Density-matrix conditions for a seven-site cluster with 13 bonds in the Hubbard model

The seven sites have one orbital each, and the 13 bonds are 1–2, 3–4–5–6–7, 1–3, 1–4, 1–5, 1–6, 1–7, 3–7, 4–6 and 5–7. The Hamiltonian is H = −Σ tᵢⱼhᵢⱼ + U Σ nᵢ↑nᵢ↓, where hᵢⱼ = Σσ (c†ᵢσ cⱼσ + h.c.) hops along a bond. The hopping tᵢⱼ is −0.5 on 1–5 and 1–6, and −1 on the other bonds, with U = 12.

We bound E₀, the lowest energy of this finite lattice model with seven electrons and any spin, by minimizing ⟨H⟩ under conditions that every two-electron density matrix obeys. The dual solutions are verified in interval arithmetic.

Bounds are rounded outwards (lower ones down, upper ones up). Gaps, gains and their percentages come from the printed numbers.

The one-electron levels are −2.233, −1.515, −1, 0, 0.196, 0.805 and 3.746, so seven free electrons leave an open shell, with one in the orbital at 0. The best determinant found gives E₀ ≤ −1.471 and a Lanczos vector of spin 1/2 over 1225 determinants gives E₀ ≤ −1.876, a correlation energy of 0.405.

Averaged over spin rotations and the four permutations of the sites that preserve H, the one- and two-electron density matrices have 287 distinct entries, which fix ⟨H⟩ and are tied by ⟨Σnᵢ⟩ = 7 and ⟨c†c(Σnᵢ − 7)⟩ = 0. Condition D asks for ⟨A†A⟩ ≥ 0 for every combination A of products cc, which gives blocks of 28 singlet and 21 triplet pairs. Alone, it lets all 21 electron pairs take the ground state of two electrons with the one-body terms divided by 6. That energy is at least −0.5926 for a singlet and −0.6246 for a triplet, so E₀ ≥ 21×(−0.6246) = −13.1166. This puts 3.50 electrons in one orbital.

Q does the same for c†c†, and G for c†c less a constant, with 49 charge and 49 spin operators. T1 and T2 ask for ⟨A†A + AA†⟩ ≥ 0 with A made of ccc or of c†cc, in which three-electron terms cancel; T2 has 343 spin-½ and 147 spin-3/2 operators. Symmetry splits the blocks further.

conditions | largest block | seconds | E₀ ≥ | gap/correlation energy
DQ | 17 | 0.09 | −3.815 | 479%
DG | 27 | 0.1 | −2.523 | 160%
DQG | 27 | 0.2 | −2.402 | 130%
DQG + T1 | 50 | 0.3 | −2.126 | 62%
DQG + T2 terms within a bond | 44 | 0.2 | −2.303 | 105%
DQG + T2 terms on any two sites | 71 | 0.3 | −2.033 | 39%
DQG + T1 + T2 | 155 | 1.9 | −1.960 | 21%
DQG at Sᶻ = ½, without the spin average | 53 | 1.0 | −2.296 | 104%

The optima found violate the missing conditions by these lowest eigenvalues, for A with a unit vector of coefficients over distinct products of spin orbitals.

optimum | Q (singlet, triplet) | G (charge, spin) | T1 (spin ½, 3/2) | T2 (spin ½, 3/2)
D | −2.5, −0.75 | −8.8, −1.8 | −2.5, −0.75 | −8.8, −1.8
DQ | imposed | −0.76, −0.76 | −0.28, −0.21 | −0.88, −0.93
DG | −0.13, ≥ 0 | imposed | −0.22, −0.052 | −0.27, −0.14
DQG | imposed | imposed | −0.14, −0.053 | −0.19, −0.12
DQG + T1 | imposed | imposed | imposed | −0.051, −0.065

A most violated T2 operator at the DQG optimum has 2%, 51% and 47% of its weight on one, two and three sites. Of the 0.442 that T1 and T2 gain together, T1 alone brings 62% and T2 within bonds 22%. Taking one block out of DQG lowers its unrounded bound by 0.359 for G's spin block, 0.130 for D's singlets, 0.122 for Q's singlets and 0.062 for G's charge block, and by under 0.001 for D's triplets or Q's triplets. Some of the uncertified optimal moments compare with the symmetry-averaged trial state's as follows.

moment | DQ | DQG | all five | trial state
⟨n₁⟩ | 0.998 | 0.998 | 0.992 | 0.992
⟨n₂⟩ | 0.994 | 0.997 | 0.999 | 0.999
⟨n₃⟩ | 0.998 | 0.998 | 1.001 | 1.002
⟨n₄⟩ | 0.999 | 1.002 | 1.006 | 1.008
⟨n₅⟩ | 1.006 | 1.001 | 0.998 | 0.996
⟨n₁↑n₁↓⟩ | 0.027 | 0.028 | 0.022 | 0.021
⟨n₂↑n₂↓⟩ | 0.015 | 0.012 | 0.012 | 0.012
⟨n₃↑n₃↓⟩ | 0.023 | 0.020 | 0.021 | 0.019
⟨n₄↑n₄↓⟩ | 0.023 | 0.027 | 0.028 | 0.030
⟨n₅↑n₅↓⟩ | 0.025 | 0.022 | 0.018 | 0.014
⟨h₁₂⟩ | −0.990 | −0.562 | −0.583 | −0.609
⟨h₁₃⟩ | −0.530 | −0.359 | −0.207 | −0.189
⟨h₁₄⟩ | −0.349 | −0.333 | −0.249 | −0.208
⟨h₁₅⟩ | −0.003 | −0.076 | −0.048 | −0.054
⟨h₃₄⟩ | −0.557 | −0.389 | −0.397 | −0.354
⟨S₁·S₂⟩ | −1.428 | −0.571 | −0.633 | −0.675
⟨S₁·S₃⟩ | −0.493 | −0.202 | −0.052 | −0.044
⟨S₁·S₄⟩ | −0.196 | −0.128 | −0.115 | −0.083
⟨S₁·S₅⟩ | 0.005 | 0.123 | 0.094 | 0.065
natural occupation 3 | 1.436 | 1.196 | 1.118 | 1.000
natural occupation 4 | 0.898 | 0.948 | 0.998 | 1.000
natural occupation 5 | 0.729 | 0.889 | 0.936 | 0.999

As the electron number N varies, the first three rungs give these lower bounds.

N | best determinant | trial spin | E₀ ≤ | DQ | DG | DQG | last gap/correlation energy
3 | −4.747 | 1/2 | −4.998 | −5.303 | −5.050 | −5.042 | 18%
4 | −4.896 | 0 | −5.626 | −6.314 | −5.834 | −5.826 | 27%
5 | −4.571 | 1/2 | −5.466 | −6.889 | −6.055 | −5.994 | 59%
6 | −3.861 | 1 | −4.120 | −6.393 | −5.284 | −5.155 | 400%
7 | −1.471 | 1/2 | −1.876 | −3.815 | −2.523 | −2.402 | 130%
8 | 8.630 | 1 | 7.492 | 5.078 | 4.188 | 6.463 | 90%
9 | 19.476 | 1/2 | 18.169 | 16.235 | 12.779 | 17.383 | 60%